A wire with five sharp bends

A hard-walled strip of width 1 has mitred corners. Its centre line comes from infinity, turns 150° left at A, runs 3.5, turns 90° right at B, runs 3, turns 60° left at C, runs 1.5, turns 75° right at D, runs 1.5, turns 120° left at E, and goes on for ever. Bound the eigenvalues λₙ of −∇² below the continuum's edge π².

Bounds are rounded outwards (lower ones down, upper ones up), and the sector's radius is rounded down. Gaps and binding energies come from the printed numbers.

A 30° sector of radius 3.863 fits into the outer corner at A, out to the inner corner. The first zero of J₆ is below 9.937, so λ₁ ≤ (9.937/3.863)² ≤ 6.618, which is already below the edge.

Let the two leads start 1/4 beyond the first and last inner corners. Cut each lead off. A hard wall at the cut raises the levels. A Robin wall with the coefficient κ = √(t − ε), where t is that lead's threshold, can only lower any level that lies below the energy ε. With ε at the edge, finite elements (Lehmann–Goerisch from below, Ritz from above) bracket the count:

lead kept, in widths | Robin levels ≥ | hard levels ≤ | count | time
0 | 5.648, 7.400, 9.189, 9.817, 10.28 | 6.018, 8.323, 9.197, 9.970 | 3 to 4 | 0.7 s
1/2 | 5.800, 7.691, 9.191, 9.820, 10.23 | 5.855, 7.903, 9.194, 9.888 | 3 to 4 | 0.7 s
3/2 | 5.822, 7.778, 9.190, 9.822, 10.09 | 5.832, 7.799, 9.193, 9.853, 10.46 | 4 | 0.7 s

Putting ε at each level gives the lower bounds below, and trial tails that decay at the rate κ give the upper ones. Binding is the edge minus the upper bound.

n | κ | lower | upper | binding/edge | gap/binding
1 | 2.009 | 5.8218 | 5.8290 | 40.9% | 0.18%
2 | 1.441 | 7.7846 | 7.7909 | 21.1% | 0.30%
3 | 0.8226 | 9.19207 | 9.19250 | 6.86% | 0.064%
4 | 0.1962 | 9.83044 | 9.83091 | 0.39% | 1.2%

The earlier Robin levels give the slightly better λ₁ ≥ 5.822.

By these tables, exactly four levels lie below the edge. By the same method, a lone bend has its lowest level in [9.7195, 9.7199] at 60°, [9.5159, 9.5166] at 75°, [9.1690, 9.1702] at 90°, [7.9131, 7.9186] at 120° and [5.8233, 5.8309] at 150°. So by the upper bounds λ₁ binds 1.00 times as strongly as the sharpest bend alone. The table gives the trial probabilities (uncertified).

n | AB | BC | CD | DE | both ends
1 | 50.0% | <0.1% | <0.1% | <0.1% | 50.0%
2 | <0.1% | 0.2% | 5.9% | 49.2% | 44.7%
3 | 44.0% | 52.9% | 1.5% | 0.1% | 1.5%
4 | 6.0% | 29.9% | 41.7% | 5.6% | 16.8%